Bounds along a uniform stretch of Li₂H₂⁶⁺ (line)

Two electrons move in the continuum around fixed nuclei: Li(1), H(1), Li(2) and H(2) lie on a line in that order, with spacing R. In atomic units Ĥ = h₁ + h₂ + 1/r₁₂ + 15/R, with h = −∇²/2 − 3/r_Li(1) − 1/r_H(1) − 3/r_Li(2) − 1/r_H(2), and the last term of Ĥ is the Coulomb energy among the centres. The point group is C∞v, of whose rotations about the z axis only multiples of 45° are used to sort the states. Enclose the lowest singlet and triplet at R = 0.8, 1.25 and 2, and the two-electron levels between those sizes.

Bounds are rounded outwards (lower ones down, upper ones up), with a²L rounded down and the tangents' coefficients up. Gaps come from the printed numbers.

Certified lower bounds on the lowest few levels of h are:

R | 1σ | 2σ | 3σ | 4σ | 1π
0.8 | −9.008 | −8.041 | −5.010 | −3.878 | −4.501
1.25 | −7.328 | −6.824 | −4.562 | −3.514 | −3.585
2 | −6.260 | −5.929 | −3.561 | −2.884 | −2.768

The electrons' repulsion is positive, so filling those levels gives a lower bound, called bare. Bazley's bound restores part of the repulsion, by the Cauchy–Schwarz inequality 1/r₁₂ ≥ (Q r₁₂ Q)⁻¹ on a set Q of orbital pairs. Correlated Gaussians give the upper bound. If that lies below Bazley's bound ρ on the next level of the same symmetry (or a later one, if several are treated together), their residual, weighted by the inverse kinetic energy, gives a third lower bound (Temple and Lehmann). The lowest singlet has no node and so is totally symmetric, while for other spins the lower bounds are taken over every symmetry and Gaussians are tried in the likeliest. The leading configurations' weights are uncertified. These first tables omit the Coulomb energy among the centres, and give in brackets the gap to the upper bound as a share of the trial function's mean electron repulsion W.

R | lowest singlet found | W | bare | Bazley | ρ | best enclosure
0.8 | ¹Σ⁺ (1σ)² 77%, 1σ 2σ 18% | 1.001 | −18.016 | −16.776 (4.7%) | −15.762 | [−16.729391, −16.728880] (0.051%)
1.25 | ¹Σ⁺ 1σ 2σ 93%, (1σ)² 5% | 0.431 | −14.656 | −13.744 (5.0%) | −13.102 | [−13.722826, −13.722595] (0.054%)
2 | ¹Σ⁺ 1σ 2σ over 99% | 0.252 | −12.520 | −11.937 (5.5%) | −10.964 | [−11.9232613, −11.9232403] (0.0083%)

R | lowest triplet found | W | bare | Bazley | ρ | best enclosure
0.8 | ³Σ⁺ 1σ 2σ over 99% | 0.683 | −17.049 | −16.358 (2.0%) | −13.143 | [−16.3445356, −16.3444772] (0.0086%)
1.25 | ³Σ⁺ 1σ 2σ over 99% | 0.418 | −14.152 | −13.733 (4.8%) | −11.195 | [−13.7130051, −13.7129721] (0.0079%)
2 | ³Σ⁺ 1σ 2σ over 99% | 0.252 | −12.189 | −11.937 (5.5%) | −9.334 | [−11.92324271, −11.92323563] (0.0028%)

R | triplet − singlet with Bazley's bounds | with the best
0.8 | [0.370880, 0.4315228] | [0.3843444, 0.3849138]
1.25 | [−0.010405, 0.0310279] | [0.0095899, 0.0098539]
2 | [−0.0137597, 0.01376437] | [−0.00000241, 0.00002567]

Scaling lengths by R turns R²Ĥ into a kinetic energy plus R times a fixed potential, so for the total energy R²E is concave. At each size a, adding the centres' unrounded energy gives totals L ≤ E ≤ U. Chords of a²L bound R²E from below, and the trial function, of kinetic energy T, gives the tangent a²T + a(U − T)R from above. U is raised by 0.0001, which covers the rounding of T for R ≥ a/2.

a | singlet [L, U] | T | a²L | tangent | halfway to the next size
0.8 | [2.0206, 2.0213] | 7.9549 | 1.2931 | 5.0912 − 4.7468R | E(1.025) ∈ [−0.67, 0.22]
1.25 | [−1.7229, −1.7224] | 8.7907 | −2.6921 | 13.7355 − 13.1413R | E(1.625) ∈ [−3.86, −2.89]
2 | [−4.4233, −4.4231] | 8.9766 | −17.6932 | 35.9064 − 26.7994R | —

a | triplet [L, U] | T | a²L | tangent | halfway to the next size
0.8 | [2.4054, 2.4057] | 9.4491 | 1.5394 | 6.0475 − 5.6347R | E(1.025) ∈ [−0.55, 0.26]
1.25 | [−1.7131, −1.7128] | 8.8962 | −2.6768 | 13.9004 − 13.2612R | E(1.625) ∈ [−3.86, −2.89]
2 | [−4.4233, −4.4231] | 8.9767 | −17.6932 | 35.9068 − 26.7996R | —